Sturmian bounds for H₇⁶⁺ as a hexagonal pyramid

Nuclei 1–6 (charge 1) are at height z = 0, 2.5 from the z axis, at azimuths 0°, 60°, …, 300°; nucleus 7 (charge 1) is at (0,0,2). They are held fixed. An electron in ℝ³, at distances r₁, …, r₇ from them, has H = −½Δ − 1/r₁ − … − 1/r₇ in atomic units. We enclose its ground energy E.

Bounds are rounded outwards (lower ones down, upper ones up), and the ratios Mv/v up for E's lower bound and down for its upper one. Gaps and percentages of −E come from the printed bounds.

The point group C₆v makes the sites within {1–6} equivalent. The table gives the distances Rᵢⱼ, the potential of the other charges Zⱼ, and ⟨H⟩ (rounded up) in each nucleus's own 1s orbital. Distances, overlaps and matrices are shown rounded, but used unrounded.
site | to 1 | to 2 | to 3 | to 4 | to 5 | to 6 | to 7 | Σ Zⱼ/Rᵢⱼ | 1s energy
1 | 0 | 2.5 | 4.33 | 5 | 4.33 | 2.5 | 3.20 | 1.77 | −2.25
7 | 3.20 | 3.20 | 3.20 | 3.20 | 3.20 | 3.20 | 0 | 1.87 | −2.36
Site 7 gives E ≤ −2.36, and merging all 7 units of charge gives E ≥ −24.5.

In the inner product of −½Δ + k²/2, k/rᵢ = Σₙ Pᵢₙ/n, where Pᵢₙ projects on the n² Sturmians of shell n about site i (hydrogen orbitals, all with exponent k). So H ≥ −k²/2 exactly when K = Σ ZᵢPᵢₙ/n is at most k (Birman–Schwinger). Past shell N, replacing 1/n by 1/(N+1) raises K and gives a lower bound on E, while replacing it by 0 gives an upper bound. As Σₙ Pᵢₙ = 1, either leaves a finite matrix.

For N = 1, K ≤ 3.5 + ½Σ ZᵢPᵢ₁, and that sum's nonzero eigenvalues are those of Mᵢⱼ = S(Rᵢⱼ)Zⱼ, with the overlap S(R) = (1+kR)e^(−kR). For a positive v, the top one lies between the least and greatest (Mv)ᵢ/vᵢ (Collatz–Wielandt). At k = 4.1, S(2.5) = 0.00040 and the rest are under 0.0005. With v = 1 the greatest ratio is 1.001. So K ≤ 3.5 + 1.001/2 ≤ 4.1, and E ≥ −8.405.
For the upper bound, K ≥ Σ ZᵢPᵢ₁. At k = 1.37, S(2.5) = 0.144, S(3.20) = 0.067, S(4.33) = 0.018 and S(5) = 0.0083. Here are M, with its columns summed over equivalent sites, and a v:
M | 1–6 | 7 | v | Mv/v
1 | 1.333 | 0.067 | 1 | 1.400
7 | 0.402 | 1 | 1 | 1.402
So K reaches 1.400 ≥ 1.37, and E ≤ −0.93845.

More shells, with k tuned, give these bounds in interval arithmetic. Only functions invariant under C₆v are needed, as the ground state is positive.
N | functions | tail 7/(N+1) | lower | upper | gap/(−E) | time
1 | 2 | 7/2 | −8.01 | −0.96 | 267% | 30 ms
2 | 7 | 7/3 | −4.53 | −1.39 | 119% | 20 ms
3 | 16 | 7/4 | −3.24 | −1.88 | 51% | 30 ms
4 | 30 | 7/5 | −2.82 | −2.28 | 20% | 30 ms
6 | 77 | 1 | −2.671 | −2.595 | 2.9% | 40 ms
8 | 159 | 7/9 | −2.653 | −2.626 | 1.0% | 70 ms
12 | 463 | 7/13 | −2.6459 | −2.6384 | 0.28% | 0.4 s
16 | 1017 | 7/17 | −2.6443 | −2.6411 | 0.12% | 2.1 s
20 | 1894 | 1/3 | −2.6438 | −2.6420 | 0.068% | 6.8 s
From N = 12 to 20 the gap falls like N^−2.8. The upper bound passes site 7's −2.36 by N = 6. An uncertified Ritz calculation in 337 Gaussians gives −2.6430.

A cut only misprices the weight beyond it. Here, uncertified, are the N = 20 trial state's weights ⟨Pᵢₙ⟩ in percent, the Gaussians' ⟨1/rᵢ⟩ = −∂E/∂Zᵢ, and the same derivative of the N = 2 lower bound.
site | n=1 | 2 | 3 | 4 | 5 | 6 | n>6 | ⟨1/rᵢ⟩ | at N=2
1 | 6.0 | 11.2 | 19.9 | 25.8 | 20.2 | 9.5 | 7.4 | 0.412 | 1.31
7 | 15.1 | 21.5 | 26.7 | 22.5 | 9.6 | 1.9 | 2.7 | 0.566 | 1.05
So ⟨−½Δ⟩ ≈ −2.643 + 6×0.412 + 0.566 ≈ 0.40. Cutting only some sites from 12 shells to 2 drops the lower bound from −2.646 to −4.501 for {1–6} (70% of −E) and −2.720 for {7} (2.8%).

Taking one nucleus away, with the others fixed, releases its repulsion less the rise in E:
removed | N | new E | repulsion lost | net energy released
1 | 9 | [−2.326, −2.308] | [1.7742, 1.7743] | [1.438, 1.459]
7 | 16 | [−2.2150, −2.2110] | [1.8740, 1.8741] | [1.4412, 1.4471]
These bounds don't decide whether losing 1 or 7 releases most.